A one-dimensional complex A₃B with contact forces

The real line holds three bosons A of mass 1 and charge −1 and one particle B of mass 2 and charge 6. H = Σpᵢ²/2mᵢ + Σgᵢⱼδ(xᵢ − xⱼ) over six pairs (ħ = 1), with the charges' products g(AA) = 1 and g(AB) = −6. Is A₃B stable, and where is the bottom E of its spectrum?

Decimal bounds, including those on the margin of stability, are rounded outwards (lower ones down, upper ones up). Percentages come from the printed bounds.

A pair of reduced mass μ has the cusp exp(−κ|x|), with κ = −μg: κ(AA) = −1 × 1/2 = −1/2 and κ(AB) = 6 × 2/3 = 4. So AB is bound at −½ × 4 × 6 = −12.

Hall–Post: the internal kinetic energy is the sum of the pairs' relative ones with weights (mᵢ + mⱼ)/5, and each weight divides that pair's energy. Dropping the AA repulsion leaves E ≥ −3 × 12/(3/5) = −60.

Barta: E is at least the least Hψ/ψ of any positive ψ. The product ψ of the six cusps cancels every δ, and decays in each gap at the rate a = Σκ of the pairs spanning it. With vᵢ = −∂ᵢ ln ψ/mᵢ, the two orderings up to reflection have
ordering | a | v | Hψ/ψ = −Σ½mv² | probability
AAAB | 3, 7, 12 | −3, −4, −5, 6 | −9/2 − 8 − 25/2 − 36 = −61 | 1/5
AABA | 3, 7, 3 | −3, −4, 2, 3 | −9/2 − 8 − 4 − 9/2 = −21 | 4/5
The least value, in AAAB, proves E ≥ −61. The probabilities go as 1/Πa, and averaging gives E ≤ −29.

The v need not be a gradient. Squaring ∂ᵢ + mᵢvᵢ proves E ≥ −max Σ½mv² whenever the separation speeds of two neighbours, before and after their exchange, add up to at least −2g: −2 for AA and 12 for AB. The optimum rounds to this, with v reversed and negated in mirror images.
ordering | v | Σ½mv²
AAAB | −1.89, −2.89, −3.89, 4.34 | 32.36375
AABA | −3.55, −4.55, 1.45, 5.22 | 32.3792
In AABA, for instance, AA has 2 × (−1) = −2, AB has 6 + 6 = 12 with ABAA and BA has 3.77 + 8.23 = 12 with AAAB. Hence E ≥ −32.3792.

For an upper bound, let the rate in a gap depend freely on the two groups that it separates: a = 3.8 for A–A₂B, 10.5 for B–A₃ and 7.5 for A₂–AB.
ordering | probability | v | Σ½mv² | contacts Σga
AAAB | 0.2657 | −3.8, −3.7, −3, 5.25 | 46.13 | 3.8 + 7.5 − 63 = −51.7
AABA | 0.7343 | −3.8, −3.7, 1.85, 3.8 | 24.71 | 3.8 − 45 − 22.8 = −64
The unrounded entries give E ≤ −30.3319, and sums of 3, 8 and 24 such functions, with identical particles told apart and then symmetrized, give −30.8060, −30.9641 and −31.0111 (0.93 s).

Against E ≤ −31.0111, relative gaps are 93% for Hall–Post, 97% for Barta and 4.4% for the unrounded v, whose bound is −32.3734 (6 ms). Dropping the AA repulsion lowers that to −37.897. Uncertified, the optimum's multipliers (and the trial state) give probability 0.625 (0.696) to AABA and 0.375 (0.304) to AAAB, while ⟨δ⟩ is 1.58 (1.83) for AA and 3.86 (3.75) for AB.

The same bound on the fragments gives thresholds of at least −22.8372 for A + A₂B, −12 for A₂ + AB and 0 for B + A₃. So A₃B is stable, by at least 8.1739, or about 26% of |E|.